Order of two Bloch levels at Γ in an orthorhombic lattice with space group Pnc2

A particle in the infinite continuum has H = −∇² + V, with

V = 0.2 C₁ + 0.2 C₂ − 0.2 C₃ + 0.2 C₄
C₁ = cos x
C₂ = sin x sin y
C₃ = cos y cos z
C₄ = sin x sin 2y sin z

The coordinates are the phases bᵢ·r of the cell's reciprocal basis, so ∇² = ∂x² + 0.75∂y² + 1.25∂z², with energies in units of ħ²b₁²/2m. Reciprocal vectors G = (h, j, l) have integer entries, and |G|² = h² + 0.75j² + 1.25l².

At Bloch vector k = (0, 0, 0), sector A is even under (x, y, z) → (x, −y + π, z + π), and odd under (−x, y + π, z + π). Sector B is even under (−x, −y, z), and odd under (−x, y + π, z + π). Bound their lowest levels, E_A and E_B, and Δ = E_B − E_A.

Bounds are rounded outwards (lower ones down, upper ones up). Percentages, and bounds on Δ for this V, come from the printed numbers.

Term by term V ≥ −(0.2×1 + 0.2×1 + 0.2×1 + 0.2×1) = −0.8, and subdividing the cell proves V ≥ v = −0.448.

Sector A has symmetrized waves of kinetic energy 0.75, 1, 1.75, …, of which twelve are needed.

function | kinetic energy t | mean square
f₁ = sin y | 0.75 | 1/2
f₂ = sin x | 1 | 1/2
f₃ = cos x sin y | 1.75 | 1/4
f₄ = sin x cos y sin z | 3 | 1/8
f₅ = sin x cos y cos z | 3 | 1/8
f₆ = sin 2x | 4 | 1/2
f₇ = sin x cos 2y | 4 | 1/4
f₈ = sin 2y sin z | 4.25 | 1/4
f₉ = sin 2y cos z | 4.25 | 1/4
f₁₀ = cos 2x sin y | 4.75 | 1/4
f₁₁ = cos 2x sin 2y sin z | 8.25 | 1/8
f₁₂ = sin x cos 3y sin z | 9 | 1/8

C₁f₁ = f₃
C₂f₁ = (1/2) f₂ − (1/2) f₇
C₃f₁ = (1/2) f₉
C₄f₁ = (1/2) f₄ − (1/2) f₁₂
Vf₁ = 0.1 f₂ + 0.2 f₃ + 0.1 f₄ − 0.1 f₇ − 0.1 f₉ − 0.1 f₁₂
C₁f₂ = (1/2) f₆
C₂f₂ = (1/2) f₁ − (1/2) f₁₀
C₃f₂ = f₅
C₄f₂ = (1/2) f₈ − (1/2) f₁₁
Vf₂ = 0.1 f₁ − 0.2 f₅ + 0.1 f₆ + 0.1 f₈ − 0.1 f₁₀ − 0.1 f₁₁

So f₁ has energy θ = 0.75, and squared couplings (after normalization) w₂ = 0.1² = 0.01, w₃ = 0.2²/2 = 0.02, w₄ = 0.1²/4 = 0.0025, w₇ = 0.1²/2 = 0.005, w₉ = 0.1²/2 = 0.005 and w₁₂ = 0.1²/4 = 0.0025. Orthogonal to f₁ and f₂, H ≥ t + v ≥ 1.75 − 0.448 = 1.302. So E = 0.68 is a lower bound if the Schur complement of H − E on f₁ and f₂ is nonnegative. Each other function lowers that by at most the product of its couplings over t + v − E, which leaves 1/2 × [[a, b], [b, c]], with
a = 0.07 − 0.02/0.622 − 0.0025/1.872 − 0.005/2.872 − 0.005/3.122 − 0.0025/7.872 ≥ 0.0328
c = 0.32 − 0.01/1.872 − 0.01/2.872 − 0.005/3.122 − 0.005/3.622 − 0.0025/7.122 ≥ 0.3078
b = 0.1
As a > 0 and ac ≥ b², E_A ≥ 0.68. From above, f₁ + u f₂ has energy (0.75 + 0.2 u + u²)/(1 + u²), and u = −0.35 gives E_A ≤ 0.715.

Sector B starts at t = 0.75, 1.25, 1.25, …, of which eleven are needed.

function | t | mean square
g₁ = cos y | 0.75 | 1/2
g₂ = cos z | 1.25 | 1/2
g₃ = cos x cos y | 1.75 | 1/4
g₄ = cos x cos z | 2.25 | 1/4
g₅ = sin x sin y cos z | 3 | 1/8
g₆ = sin x sin y sin z | 3 | 1/8
g₇ = sin x sin 2y | 4 | 1/4
g₈ = cos 2y cos z | 4.25 | 1/4
g₉ = cos y cos 2z | 5.75 | 1/4
g₁₀ = sin x sin 3y sin z | 9 | 1/8
g₁₁ = sin x sin 2y sin 2z | 9 | 1/8

C₁g₁ = g₃
C₂g₁ = (1/2) g₇
C₃g₁ = (1/2) g₂ + (1/2) g₈
C₄g₁ = (1/2) g₆ + (1/2) g₁₀
Vg₁ = −0.1 g₂ + 0.2 g₃ + 0.1 g₆ + 0.1 g₇ − 0.1 g₈ + 0.1 g₁₀
C₁g₂ = g₄
C₂g₂ = g₅
C₃g₂ = (1/2) g₁ + (1/2) g₉
C₄g₂ = (1/2) g₁₁
Vg₂ = −0.1 g₁ + 0.2 g₄ + 0.2 g₅ − 0.1 g₉ + 0.1 g₁₁

Here θ = 0.75, and w₂ = 0.1² = 0.01, w₃ = 0.2²/2 = 0.02, w₆ = 0.1²/4 = 0.0025, w₇ = 0.1²/2 = 0.005, w₈ = 0.1²/2 = 0.005 and w₁₀ = 0.1²/4 = 0.0025. Keeping g₁ and g₂, with E = 0.693 below 1.25 − 0.448:
a = 0.057 − 0.02/0.609 − 0.0025/1.859 − 0.005/2.859 − 0.005/3.109 − 0.0025/7.859 ≥ 0.0191
c = 0.557 − 0.02/1.109 − 0.01/1.859 − 0.005/4.609 − 0.0025/7.859 ≥ 0.5321
b = −0.1
As a > 0 and ac ≥ b², E_B ≥ 0.693. From above, g₁ + u g₂ has energy (0.75 − 0.2 u + 1.25 u²)/(1 + u²), and u = 0.19 gives E_B ≤ 0.731.

So far −0.022 ≤ Δ ≤ 0.051, which leaves the order open. Now let P project on a sector's n functions of least kinetic energy, listed above or not. Ritz's upper bound ignores the rest. Schur's lower bound keeps the couplings to them, but lowers V to −0.448 among them. Aronszajn's lowers W = V + 0.448 ≥ 0 to WP(PWP)⁻¹PW, and also bounds the second level, which Temple's inequality needs.

sector | n | Ritz (upper) | Schur | Aronszajn | Temple | (upper − best lower)/splitting | time
A | 1 | 0.75 | 0.50 | 0.52 | −5.65 | 1662% | 5 ms
A | 3 | 0.6979 | 0.6920 | 0.6922 | 0.6454 | 41% | 5 ms
A | 7 | 0.6948 | 0.6926 | 0.6926 | 0.6703 | 16% | 5 ms
A | 18 | 0.69320 | 0.69285 | 0.69285 | 0.68512 | 2.5% | 7 ms
A | 40 | 0.6928750 | 0.6928722 | 0.6928722 | 0.6927792 | 0.020% | 10 ms
A | 88 | 0.69287232 | 0.69287231 | 0.69287231 | 0.69287191 | 7.2×10⁻⁵% | 25 ms
B | 1 | 0.750 | 0.649 | 0.662 | −0.116 | 636% | 5 ms
B | 3 | 0.731 | 0.693 | 0.696 | 0.657 | 253% | 5 ms
B | 8 | 0.7100 | 0.7062 | 0.7063 | 0.6854 | 27% | 5 ms
B | 18 | 0.70704 | 0.70669 | 0.70669 | 0.70192 | 2.5% | 6 ms
B | 41 | 0.7067158 | 0.7067123 | 0.7067123 | 0.7066420 | 0.025% | 11 ms
B | 91 | 0.70671249 | 0.70671247 | 0.70671247 | 0.70671217 | 0.00014% | 24 ms

Hence 0.01384015 ≤ Δ ≤ 0.01384018, and A is lower. Among all the levels at this k (uncertified), E_A is band 2 and E_B is band 3.

First-order perturbation theory gives Δ = 0, missing the splitting. Second order gives 0.75 − 0.01/0.25 − 0.02/1 − 0.0025/2.25 − 0.005/3.25 − 0.005/3.5 − 0.0025/8.25 ≈ 0.68562 for A, which is provably too low, by about 52% of |Δ|. For B it gives 0.75 − 0.01/0.5 − 0.02/1 − 0.0025/2.25 − 0.005/3.25 − 0.005/3.5 − 0.0025/8.25 ≈ 0.70562, which is provably too low, by about 7.9% of |Δ|.

With λV in place of V, the two unrounded second-order sums predict Δ ≈ 0.02 λ².

λ | predicted | certified Δ
−1 | 0.0200 | [0.0138, 0.0139]
0.25 | 0.00125 | [0.00121, 0.00122]
0.5 | 0.00500 | [0.00451, 0.00452]
1 | 0.0200 | [0.0138, 0.0139]
2 | 0.0800 | [0.0247, 0.0248]
4 | 0.320 | [−0.00612, −0.00611]

By continuity the two levels cross between λ = 2 and 4.